Temple's bound with a proved gap for a 14-site piece of the square lattice in the Hubbard model

The sites, with one orbital each, lie on a square grid:

 1   2
 3   4   5   6   7
 8   9  10  11  12
            13  14

The 19 nearest-neighbour bonds are 1–2, 3–4–5–6–7, 8–9–10–11–12, 13–14, 1–3, 2–4, 3–8, 4–9, 5–10, 6–11, 7–12, 11–13 and 12–14. The Hamiltonian is H = −t Σ hᵢⱼ + Σ εᵢnᵢ + U Σ nᵢ↑nᵢ↓, where hᵢⱼ = Σσ (c†ᵢσ cⱼσ + h.c.) hops along a bond. Here t = 1 and U = 3, so energies are in units of t. The site energy εᵢ is 3 on sites 4 and 11, and 0 elsewhere.

With four electrons and total spin 0, this finite lattice model has 3,185 multiplets, with energies E₀ ≤ E₁ ≤ …. We bound E₀ from both sides, using only products of the Hamiltonian with vectors.

Bounds are rounded outwards: lower ones (including Temple's ρ) down, and upper ones (the mean energies) up. Differences and percentages come from the printed numbers.

Temple's inequality says that a state with mean energy m and variance σ² gives E₀ ≥ m − σ²/(ρ − m), provided that m < ρ ≤ E₁. It follows from ⟨(H − E₀)(H − ρ)⟩ ≥ 0. A Ritz value for E₁ is an upper bound, so it can't serve as ρ. But the repulsion is positive, so no level Eⱼ falls as U grows, and at U = 0 all are known. The one-electron levels are −2.4397, −2.0315, −1.4973, −1.1540, −0.7726, −0.2467, 0.2369, 0.4683, 1.0731, 1.1395, 1.3913, 1.4977, 4.0082 and 4.3266. Listing their occupations from the lowest up, the free singlets begin:

level | occupations | energy
E₀ | 22 | −8.9424
E₁ | 211 | −8.4082
E₂ | 2101 | −8.0649
E₃ | 121 | −8.0000
E₄ | 202 | −7.8740
E₅ | 21001 | −7.6835

The free E₁ gives ρ = −8.409, but at U = 3 the best trial state has m = −8.3534439, which is above it. So start from E₂ ≥ −8.065 and raise U in steps, with the start and the steps planned from the numerical low spectrum up to the final U. Eⱼ ≥ x means that at most j levels lie below x, so finding i of them in a window under x leaves at most j − i below the window, there and at all larger U. Residuals verify each value to 10⁻⁴ (0.02 s in all, without the planning).

U | known | eigenvalues found below that | conclusion
1.05 | E₂ ≥ −8.065 | −8.0793 | E₁ ≥ −8.080

So ρ = −8.080 is valid at U = 3. The trial states are Lanczos vectors grown from the free ground singlet, which has Σ⟨nᵢ↑nᵢ↓⟩ = 2×0.0155 + 2×0.0064 + 2×0.0487 + 2×0.0054 + 2×0.0232 + 2×0.0345 + 2×0.0266 = 0.3206, and so m ≈ −8.9424 + 3×0.3206. The tridiagonal matrix begins with −7.98, −0.39, 1.55, 3.62, 8.02 on its diagonal and 1.53, 3.17, 5.76, 6.37 beside it. Lehmann's bound is Temple's for the vector of the same Krylov space that makes it highest. Widths are shares of the 0.373 that m gains in all.

Lanczos steps | m ≥ E₀ | σ² | ρ − m | Temple | width | Lehmann | width
0 | −7.980 | 2.34 | −0.100 | no bound | – | no bound | –
1 | −8.276 | 0.365 | 0.196 | −10.14 | 500% | −9.93 | 443%
2 | −8.318 | 0.159 | 0.238 | −8.99 | 180% | −8.77 | 121%
3 | −8.338 | 0.0960 | 0.258 | −8.72 | 102% | −8.54 | 54%
4 | −8.346 | 0.0344 | 0.266 | −8.48 | 36% | −8.422 | 20%
6 | −8.351 | 0.00901 | 0.271 | −8.385 | 9.1% | −8.369 | 4.8%
8 | −8.35296 | 0.00185 | 0.27296 | −8.3598 | 1.8% | −8.3567 | 1.0%
10 | −8.3533344 | 0.000428 | 0.2733344 | −8.3550 | 0.45% | −8.35419 | 0.23%
12 | −8.35342 | 0.000114 | 0.27342 | −8.35384 | 0.11% | −8.35363 | 0.056%
15 | −8.3534439 | 0.000016 | 0.2734439 | −8.353503 | 0.016% | −8.353470 | 0.0070%

Taking E₀ ≈ −8.3534439, after three steps the upper bound is off by 0.015 and Temple's by 0.37. The inequality allows the admixed states to sit at ρ, 0.273 above E₀, while their typical excitation energy σ²/(m − E₀) is 0.0960/0.015 ≈ 6.4. The numerical E₁ ≈ −7.723 in place of ρ would narrow Temple's last bracket by a factor of 2.31. Temple's last bound is −8.353503, and Lehmann's best gives −8.353470 ≤ E₀ ≤ −8.3534439. This singlet is nondegenerate, with the next at least 0.2734439 higher.